The 3pσ level of OH⁸⁺ at R = 1 bohr

An electron in ℝ³ has H = −½Δ − 8/r_A − 1/r_B in atomic units, with A and B fixed 1 apart. In ξ = r_A+r_B and η = r_B−r_A, 3pσ has axial angular momentum m = 0, one node in ξ and one node in η. We enclose the 3pσ eigenvalue E.

Bounds are rounded outwards (lower ones down, upper ones up). Gaps and percentages come from the printed numbers, unless stated otherwise.

At R = 0 the level is the 3p state of charge 9, at −9/2. 2sσ and 3pσ never cross, so at large R they end at −8 (n = 2 on A) and −32/9 (n = 3 on A), 3pσ with parabolic numbers n₁ = 1, n₂ = 1.

With E = −2p², 2r_Ar_B(H−E) splits into
X = −∂(ξ²−1)∂ + p²(ξ²−1) − 9ξ on ξ > 1 and Y = −∂(1−η²)∂ + p²(1−η²) − 7η on |η| < 1.
Let α be X's second eigenvalue, and β Y's second. Both grow with p, and they cancel at the p of 3pσ. So any p and λ with α ≥ λ ≥ −β prove E ≥ −2p², and the reverse inequalities prove the reverse.

For a lower bound take p = 1.48 and λ = −3.9, and put ν = 9/2p = 225/74 and x = 2.96(ξ−1). Expand in Laguerre functions, f = e^(−x/2) Σ cₖLₖ(x). X is the diagonal 5.92(k+1/2) − ν(ν−1) − 9, plus D†D with D = x d/dx + x/2 − 151/74. D†D is a sum of squares that link neighbouring k. Dropping the squares that reach k ≥ 3 can only lower X + 3.9. It leaves a diagonal tail ≥ 9.41 and this form, exact in the proof and rounded here:
−8.344c₀² − 2.424c₁² + 3.496c₂² + (2.041c₀ + c₁)² + (1.041c₁ + 2c₂)².
Gaussian elimination, here and below on the exact form, gives the pivots −4.18 (c₀), 0.654 (c₁), 0.877 (c₂). Each negative one counts an eigenvalue under λ, and with one negative pivot, α ≥ −3.9.

On series Σ (2l+1)uₗPₗ(η) of Legendre polynomials, Y − 3.9 has the form Σ [(2l+1)(l²+l−10.9)uₗ² + 7(l+1)(uₗ−uₗ₊₁)² + 2.1904(l+1)(l+2)(uₗ−uₗ₊₂)²/(2l+3)]. Dropping the squares that reach l ≥ 5 leaves a tail ≥ 19.1 and this symmetric 5×5 band matrix:
l | diagonal | to l+1 | to l+2 | pivot
0 | −2.440 | −7 | −1.460 | −2.44
1 | −3.072 | −14 | −2.628 | 17.0
2 | 15.72 | −21 | −3.755 | 10.9
3 | 59.33 | −28 | – | 12.5
4 | 113.7 | – | – | 10.6
With one negative pivot, β ≥ 3.9 and E ≥ −2(1.48)² ≥ −4.39.

For an upper bound keep every square, but set the coefficients with k ≥ 3 or l ≥ 5 to zero, which can only raise α and β. At p = 1.46, λ = −4 and ν = 225/73, X + 4 gives
−8.498c₀² − 2.658c₁² + 3.182c₂² + (2.082c₀ + c₁)² + (1.082c₁ + 2c₂)² + (0.08219c₂)²,
with pivots −4.16 (c₀), 0.555 (c₁), −1.25 (c₂), so α < −4. Y − 4 gives Σ [(2l+1)(l²+l−11)uₗ² + 7(l+1)(uₗ−uₗ₊₁)² + 2.1316(l+1)(l+2)(uₗ−uₗ₊₂)²/(2l+3)]:
l | diagonal | to l+1 | to l+2 | pivot
0 | −2.579 | −7 | −1.421 | −2.58
1 | −3.442 | −14 | −2.558 | 15.6
2 | 15.08 | −21 | −3.654 | 9.25
3 | 63.29 | −28 | – | 7.30
4 | 153.5 | – | – | −35.1
With 2 negative pivots, β < 4 and E < −4.26.

Keeping N Laguerre and L Legendre terms, and tuning p, gives these bounds on E. The spreads are the distances between the two bounds on α, and on β, at the true p.
N | L | α spread | β spread | lower | upper | gap/(−E) | time
0 | 0 | – | – | −13.1 | none | – | 5 ms
3 | 3 | 0.0003 | 2 | −5.03 | −4.01 | 24% | 7 ms
3 | 5 | 0.0003 | 0.1 | −4.348 | −4.302 | 1.1% | 7 ms
3 | 7 | 0.0003 | 0.0002 | −4.30557 | −4.30535 | 0.0051% | 7 ms
4 | 9 | 6×10⁻⁶ | 8×10⁻⁸ | −4.3054147 | −4.3054118 | 6.7×10⁻⁵% | 7 ms
5 | 9 | 4×10⁻⁷ | 8×10⁻⁸ | −4.30541327 | −4.30541307 | 4.6×10⁻⁶% | 7 ms
The first row, with no squares, solves 6p + 4.5/p − 20.25/p² = 14. With long cuts but one whole group of squares omitted, the bound is −9.71 without 7(1−η) (126% too low), −5.21 without D†D (21% too low) and −5.15 without p²(1−η²) (20% too low).

Uncertified, the eigenfunctions of X and Y for 3pσ have ⟨ξ⟩ = 1.983, ⟨ξ²⟩ = 4.932, ⟨η⟩ = 0.151 and ⟨η²⟩ = 0.285. So ⟨1/r_A⟩ = 2(1.983 + 0.151)/(4.932 − 0.285) = 0.918, ⟨1/r_B⟩ = 2(1.983 − 0.151)/(4.932 − 0.285) = 0.788. Their unrounded values give ⟨−½Δ⟩ = 3.83 and, by the virial theorem, dE/dR = 0.48.

Changing the number of η nodes from 1, cuts that reach a gap of 0.01% before rounding give:
level | ξ, η nodes | p | N | L | E
2sσ | 1, 0 | 2.1 | 3 | 7 | [−8.7116, −8.7110]
3pσ | 1, 1 | 1.5 | 3 | 7 | [−4.3056, −4.3053]
4dσ | 1, 2 | 1.2 | 4 | 7 | [−2.7003, −2.7000]
5fσ | 1, 3 | 0.91 | 5 | 8 | [−1.6619, −1.6618]
6gσ | 1, 4 | 0.75 | 6 | 8 | [−1.1343, −1.1342]